21 free fermions in a decomino

· · · A ·
· · · B ·
C D E F G
H I · · ·
· J · · ·

A to J are unit squares. Spinless fermions fill the lowest 21 levels λₙ of the continuum −∇² in their union, which has hard walls. Bound each level and the total energy. What would spin change?

Bounds are rounded outwards (lower ones down, upper ones up). Gaps and percentages come from the printed bounds.

With area 10, the Li–Yau bound on the sum is 2π×21²/10 ≥ 277.0. Cutting the region into rectangles, and freeing each side that isn't entirely wall, lowers every level. A rectangle's levels are π² times the sum of (half-waves/length)² along x and y:

piece | size | hard on | levels/π²
AB | 1×2 | left, right, top | 1 + (1/4)² = 17/16; 1 + (3/4)² = 25/16; 1 + (5/4)² = 41/16; too high: 1 + (7/4)² = 65/16
CDHI | 2×2 | left, top | (1/4)² + (1/4)² = 1/8; (1/4)² + (3/4)² = 5/8; (3/4)² + (1/4)² = 5/8; (3/4)² + (3/4)² = 9/8; (1/4)² + (5/4)² = 13/8; (5/4)² + (1/4)² = 13/8; (3/4)² + (5/4)² = 17/8; (5/4)² + (3/4)² = 17/8; (1/4)² + (7/4)² = 25/8; (5/4)² + (5/4)² = 25/8; (7/4)² + (1/4)² = 25/8; too high: (3/4)² + (7/4)² = 29/8
E | 1×1 | bottom, top | 0 + 1 = 1; 1 + 1 = 2; too high: 0 + 2² = 4
F | 1×1 | bottom | 0 + (1/2)² = 1/4; 1 + (1/2)² = 5/4; 0 + (3/2)² = 9/4; too high: 1 + (3/2)² = 13/4
G | 1×1 | right, bottom, top | (1/2)² + 1 = 5/4; too high: (3/2)² + 1 = 13/4
J | 1×1 | left, right, bottom | 1 + (1/2)² = 5/4; too high: 1 + (3/2)² = 13/4

Hard partitions raise every level:

piece | size | levels/π²
AB | 1×2 | 1 + (1/2)² = 5/4; 1 + 1 = 2; 1 + (3/2)² = 13/4; 2² + (1/2)² = 17/4; too high: 1 + 2² = 5
CDHI | 2×2 | (1/2)² + (1/2)² = 1/2; (1/2)² + 1 = 5/4; 1 + (1/2)² = 5/4; 1 + 1 = 2; (1/2)² + (3/2)² = 5/2; (3/2)² + (1/2)² = 5/2; 1 + (3/2)² = 13/4; (3/2)² + 1 = 13/4; (1/2)² + 2² = 17/4; 2² + (1/2)² = 17/4; too high: (3/2)² + (3/2)² = 9/2
EFG | 3×1 | (1/3)² + 1 = 10/9; (2/3)² + 1 = 13/9; 1 + 1 = 2; (4/3)² + 1 = 25/9; (5/3)² + 1 = 34/9; (1/3)² + 2² = 37/9; too high: (2/3)² + 2² = 40/9
J | 1×1 | 1 + 1 = 2; too high: 1 + 2² = 5

Crouzeix–Raviart levels μₙ on triangles of diameter at most h give 1/λₙ ≤ 1/μₙ + (0.1893h)² (Liu). This proves λ₂₃ ≥ 41.1, which lets the Lehmann–Goerisch method turn 22 piecewise polynomial Ritz functions into lower bounds. Level by level, there are four lower bounds and two upper ones:

n | ≥ cut | ≥ enclosing 5×5 box | ≥ Liu | ≥ Lehmann | ≤ Ritz | ≤ partitioned
1 | 1.23 | 0.78 | 4.46 | 4.4892 | 4.4893 | 4.94
2 | 2.46 | 1.97 | 7.90 | 7.9959 | 7.9961 | 10.97
3 | 6.16 | 1.97 | 9.96 | 10.0537 | 10.0539 | 12.34
4 | 6.16 | 3.15 | 10.44 | 10.5199 | 10.5200 | 12.34
5 | 9.86 | 3.94 | 12.05 | 12.1107 | 12.1108 | 12.34
6 | 10.48 | 3.94 | 13.33 | 13.4259 | 13.4260 | 14.26
7 | 11.10 | 5.13 | 14.81 | 14.9093 | 14.9094 | 19.74
8 | 12.33 | 5.13 | 15.69 | 15.8014 | 15.8015 | 19.74
9 | 12.33 | 6.71 | 17.59 | 17.7211 | 17.7212 | 19.74
10 | 12.33 | 6.71 | 19.60 | 19.7392 | 19.7393 | 19.74
11 | 15.42 | 7.10 | 21.63 | 21.8303 | 21.8304 | 24.68
12 | 16.03 | 7.89 | 23.06 | 23.3540 | 23.3542 | 24.68
13 | 16.03 | 7.89 | 24.90 | 25.1957 | 25.1959 | 27.42
14 | 19.73 | 9.86 | 25.75 | 26.0424 | 26.0426 | 32.08
15 | 20.97 | 9.86 | 28.55 | 28.8765 | 28.8770 | 32.08
16 | 20.97 | 10.26 | 29.00 | 29.3541 | 29.3547 | 32.08
17 | 22.20 | 10.26 | 33.40 | 33.8628 | 33.8645 | 37.29
18 | 25.29 | 11.44 | 34.28 | 34.8556 | 34.8574 | 40.58
19 | 30.84 | 11.44 | 34.69 | 35.2598 | 35.2621 | 41.95
20 | 30.84 | 12.63 | 38.02 | 38.7645 | 38.7727 | 41.95
21 | 30.84 | 13.42 | 38.69 | 39.4979 | 39.5094 | 41.95

Below, bracketing sums the cut and partitioned columns, and the finer Liu row and the last row sum theirs. The other rows are separate runs. Rows with a polynomial degree use Lehmann–Goerisch and Ritz, on meshes that are plain or graded towards the re-entrant corners. Liu's totals are compared with the last upper bound.

method | size | total ≥ | total ≤ | gap/upper | time
bracketing | 6 and 4 pieces | 333 | 523 | 36% | –
Liu, h = 0.35 | 440 edges | 390.8 | – | 16% | 80 ms
Liu, h = 0.088 | 7520 edges | 457.8 | – | 1.3% | 1.3 s
degree 2 | 121 functions | no bound, as Ritz value 22 is 43.82 | 492.6 | – | 10 ms
degree 3 | 301 functions | 431 | 467 | 7.7% | 50 ms
degree 3, graded | 709 functions | 446 | 466 | 4.3% | 0.1 s
degree 5, graded | 3221 functions | 463.659 | 463.689 | 0.0065% | 0.4 s

With spin ½, the 21 particles can share orbitals.

up, down | lower | upper | share of the polarized energy
20, 1 | 428.65 | 428.67 | 92%
19, 2 | 397.88 | 397.90 | 86%
18, 3 | 372.67 | 372.69 | 80%
17, 4 | 348.34 | 348.35 | 75%
16, 5 | 326.58 | 326.60 | 70%
15, 6 | 310.66 | 310.67 | 67%
14, 7 | 296.69 | 296.70 | 64%
13, 8 | 286.45 | 286.46 | 62%
12, 9 | 278.97 | 278.99 | 60%
11, 10 | 275.36 | 275.37 | 59%